The spin population of Si in SiC⁻ from energy bounds alone

SiC⁻ has a bond of 1.67 Å, with z pointing from Si to C. Ĥ is the Coulomb Hamiltonian of 9 electrons (12 more are frozen) in 8 orbitals: 5σ² 6σ² 2π⁴ 7σ¹ of Hartree–Fock (ROHF) in aug-cc-pVDZ, and the 3 virtual combinations closest to the STO-3G space. Its rounded integrals define a finite-basis problem, not the continuum one. Energies are in mEh, with totals counted from E(ROHF) = −326.636 Eh. The spin-averaged Fock levels are 5σ −599 (64% on C), 6σ −226 (86% on Si), 2π −93 (58% on C), 7σ 28 (87% on C), 3π 453 (58% on Si) and 8σ 848 (64% on Si). Percentages are uncertified weights of orbitals on atoms and, below, of vectors in excitations i → a of the ROHF determinant (only the largest are listed).

ψ is the lowest of 616 ²A₁ states (in C₂v), and A is the spin population of Si, n↑ − n↓ on that atom for the largest S_z. Operators are projected on these states. Atomic orbitals are the valence STO-3G functions, projected on the active orbitals and Löwdin-orthogonalized. Enclose ⟨A⟩ in ψ from the concavity of the lowest energy of Ĥ + λA, using a sharp floor under the second level and these trial states, found anew at each λ in fixed orbitals: configuration interaction truncated by excitation rank. Bounds are rounded outwards. Widths are taken from the printed bounds; other table entries, intermediate steps and diagnostics use unrounded values.

As exceptions, the worked example's bounds on ⟨A⟩, its δ, each λ* and ratios quoted in the text come from the printed numbers. The Ritz bound U is rounded up, and Temple's L down.

The ROHF value is 0.135. A's spectrum lies between A₋ = −3 and A₊ = 4. With ψ as a trial state, the lowest ²A₁ level of Ĥ + λ(A − 0.14) obeys E₀(λ) ≤ E₀(0) + λ(⟨A⟩ − 0.14). So ⟨A⟩ is enclosed by a Ritz bound U ≥ E₀(0) and Temple's L = E − σ²/(β − E) ≤ E₀(±λ), where E and σ are a trial state's mean energy and spread. β is the second level (at λ = 0, 72% 6σ → 7σ) rounded down, and is proved by an untimed Cholesky factorization after lifting the lowest state. λ is in mEh.

CISDTQ5 (588 functions) has U = −92.39. At λ = 20, L = −94.648 − 12.351²/(69 + 94.648) ≈ −95.6, so ⟨A⟩ ≥ 0.14 + (−95.58 + 92.39)/20 ≈ −0.02. At λ = −20, L = −92.573 − 13.420²/(39 + 92.573) ≈ −93.95, so ⟨A⟩ ≤ 0.14 + (−92.39 + 93.95)/20 ≈ 0.22.
λ | E | σ | β | L | ⟨A⟩
−100 | −125.84 | 18.5 | −21 | −129.12 | ≤ 0.51
−50 | −98.50 | 15.0 | 17 | −100.45 | ≤ 0.31
−20 | −92.57 | 13.4 | 39 | −93.95 | ≤ 0.22
−10 | −92.15 | 13.1 | 47 | −93.38 | ≤ 0.24
−5 | −92.20 | 12.9 | 51 | −93.36 | ≤ 0.34
0 | −92.40 | 12.8 | 55 | −93.51 | –
5 | −92.76 | 12.6 | 58 | −93.82 | ≥ −0.15
10 | −93.25 | 12.5 | 62 | −94.27 | ≥ −0.05
20 | −94.65 | 12.4 | 69 | −95.58 | ≥ −0.02
50 | −101.52 | 12.1 | 88 | −102.30 | ≥ −0.06
100 | −119.47 | 12.3 | 107 | −120.14 | ≥ −0.14

Summed over excited states, the uncertified curvature −E₀″(0) is χ = 2×0.491²/147 (72% 6σ → 7σ) + 2×0.527²/238 (84% 2π → 3π) + … ≈ 0.00605. If the uncertainty δ = U − L(0) = 1.12 and χ stayed constant, ±λ would give a width of 2δ/λ + χλ, which is least, 0.23, at λ* = √(2.24/0.00605) ≈ 19. Of the actual 0.24, rounding aside, about 51% comes from curvature, 46% from the errors of L and the rest from the error of U.

For each trial space, trying round λ in a range set by λ*, the excitation gap and A's spread, and with the width in units of 0.0513, the distance from ROHF's 0.1354 to the uncertified true 0.0841:
trial | dimension | ms each | δ | λ* | best λ tried | lower | upper | width
ROHF | 1 | <0.1 | 2000 | 810 | 200, −50 | A₋ | A₊ | 140
CIS | 12 | 0.2 | 1800 | 770 | 200, −50 | A₋ | A₊ | 140
CISD | 79 | 0.5 | 110 | 190 | 200, −100 | −0.8 | 3.2 | 78
CISDT | 258 | 4 | 72 | 150 | ±200 | −0.5 | 1.8 | 45
CISDTQ | 478 | 16 | 5.1 | 41 | ±50 | −0.13 | 0.43 | 11
CISDTQ5 | 588 | 30 | 1.1 | 19 | ±20 | −0.02 | 0.22 | 4.7
CISDTQ56 | 614 | 34 | 0.0010 | 0.57 | ±0.5 | 0.0804 | 0.0877 | 0.14

From CISDTQ5 to CISDTQ56, δ shrinks 1100-fold and the width 33-fold. The ROHF value, 0.135397, is first excluded by CISDTQ56, and that proves that correlation in this space lowers ⟨A⟩ by 0.0476 to 0.0550. ⟨A⟩ is positive, as CISDTQ56 is the first to prove. Of the uncertified shift, −0.0513, changes of spin occupation (chiefly 6σ +0.022, 2π +0.006, 7σ −0.045, 3π +0.009 and 8σ +0.006) supply 0.0253. The other −0.0766 is off-diagonal, A_pq times the spin density matrix, with its largest terms from 2π–3π (4×0.494×(−0.0603) ≈ −0.12) and 6σ–7σ (2×0.214×0.0883 ≈ 0.038).

Varying Si–C, with new orbitals, CISDTQ56 gives:
Si–C | ROHF value | β − U | δ | λ | lower | upper
1.50 Å | 0.089 | 150 | 0.00062 | ±0.5 | 0.0291 | 0.0341
1.67 Å | 0.135 | 147 | 0.0010 | ±0.5 | 0.0804 | 0.0877
2.00 Å | 0.227 | 137 | 0.0016 | ±0.5 | 0.167 | 0.179
2.30 Å | 0.231 | 110 | 0.0031 | ±1 | 0.178 | 0.196
2.70 Å | 0.102 | 84 | 0.0085 | ±1 | 0.044 | 0.076

So ⟨A⟩ rises at each step up to 2.00 Å.